A screened interlayer exciton in a magnetic field

For layers 0.25 apart with screening length r₀ = 10, the attraction is modelled as v = ∫₀^∞ e^(−t) dt/√(r² + 0.0625 + 100t²). In excitonic units the relative motion in the continuum plane has H = −½∇² + V, with V = −v + 0.00125r² for equal masses and zero pseudomomentum in a field B = 0.1. Enclose E, the lowest level with angular momentum m = 3.

Bounds are rounded outwards (lower ones down, upper ones up), and coefficients so as to lower each tangent and raise the parabola. Gaps and percentages come from the printed numbers.

On radial functions, with measure r dr, H = −½(d²/dr² + (1/r)d/dr) + 4.5/r² + V. Near 0, v ≈ 0.3829, and far out v ≈ 1/r − (3201/32)/r³. Since V ≥ −1/r, the Coulomb level with no nodes, n = 7/2, gives E ≥ −1²/(2·3.5²) = −2/49. V is convex in 1/r, so it lies above its tangent at r = 7.8, 0.1983 − 1.653/r. Hence E ≥ 0.1983 − 1.653²/(2·3.5²) ≥ 0.0867. V is concave in r², so it lies below the parabola −0.1159 + 0.001686r² that touches at r = 8.2. Its frequency is ω = √0.003372, so E ≤ −0.1159 + 4ω ≤ 0.1164.

The positive function ψ = r³ (r + 82)^(385.4) exp(−4.751r) has
  Hψ/ψ = V − 11.2860005 + 0.1785/r + 1847.4854/(r + 82) − 74073.88/(r + 82)².
Interval arithmetic shows that this exceeds 0.11 everywhere, so by Barta's theorem E does too.
Some values, each from the unrounded v:
r | r·v | V | tangent | parabola | Hψ/ψ
0.2 | 0.0718 | −0.359 | −8.07 | −0.116 | 0.760
0.8 | 0.214 | −0.266 | −1.87 | −0.115 | 0.179
2 | 0.378 | −0.184 | −0.628 | −0.109 | 0.115
4 | 0.537 | −0.114 | −0.215 | −0.0889 | 0.111
6 | 0.636 | −0.0610 | −0.0772 | −0.0552 | 0.112
8 | 0.704 | −0.00806 | −0.00833 | −0.00800 | 0.111
10 | 0.754 | 0.0496 | 0.0330 | 0.0527 | 0.111
20 | 0.881 | 0.456 | 0.116 | 0.559 | 0.172
40 | 0.955 | 1.98 | 0.157 | 2.58 | 0.861

Temple's E ≥ ⟨H⟩ − variance/(ρ − ⟨H⟩) needs a floor ρ under all but one level of m = 3. The tangent at r = 9, with n = 9/2, gives 0.2788 − 2.331²/(2·4.5²) ≥ 0.1446. Counting nodes in a staircase below V gives ρ = 0.214. The trial φ = r³ (1 + 0.59r)exp(−0.59r) has Hφ = r³ (1.3924 − 0.1026895r)exp(−0.59r) + Vφ, so ⟨H⟩ ≈ 0.11603 − 0.09143 + 0.09217 = 0.11677, the first term being kinetic, with variance 0.00130. Subtracting 0.00130/0.0972 gives E ≥ 0.103.

Lehmann's and Ritz's bounds from r³ (1 + αr)exp(−αr), with a geometric sequence of α chosen afresh in each row. The moments (uncertified) are Ritz's, and the variance is that of the mixture with the highest Temple bound. Gaps are relative to the last ⟨v⟩.
functions | first α | ratio | ⟨r⟩ | ⟨v⟩ | variance | lower | upper | gap/⟨v⟩ | seconds, given the α
1 | 0.59 | – | 8.16 | 0.0914 | 0.0013 | 0.103 | 0.117 | 0.15 | 0.006
2 | 0.63 | 1.5 | 8.22 | 0.0902 | 5.6e-4 | 0.1083 | 0.1138 | 0.061 | 0.007
3 | 0.75 | 1.2 | 8.07 | 0.0908 | 1.7e-4 | 0.1105 | 0.1120 | 0.017 | 0.009
5 | 0.6 | 1.2 | 8.04 | 0.0909 | 2.4e-5 | 0.11135 | 0.11156 | 0.0023 | 0.01
8 | 0.4 | 1.2 | 8.03 | 0.0909 | 3.2e-6 | 0.111486 | 0.111507 | 2.3e-4 | 0.02
12 | 0.3 | 1.2 | 8.03 | 0.0909 | 5.5e-7 | 0.1115003 | 0.1115041 | 4.2e-5 | 0.02
17 | 0.2 | 1.2 | 8.03 | 0.0909 | 4.1e-8 | 0.11150342 | 0.11150377 | 3.9e-6 | 0.03

So 0.11150342 ≤ E ≤ 0.11150377. Half of the variance comes from r < 8.2 with one function, and from r < 21 with 17. Relative to ⟨v⟩, the earlier lower bounds fall short of the best upper one by 168% (Coulomb), 27% (tangent) and 1.7% (Barta).

Varying B:
B | tangent | parabola | lower | upper
0.035 | −0.00193 | 0.0111 | 0.006624 | 0.006626
0.07 | 0.0437 | 0.0657 | 0.060882 | 0.060884
0.1 | 0.0867 | 0.1164 | 0.111503 | 0.111504
0.14 | 0.1471 | 0.187 | 0.181885 | 0.181893
0.28 | 0.3685 | 0.4453 | 0.439896 | 0.439907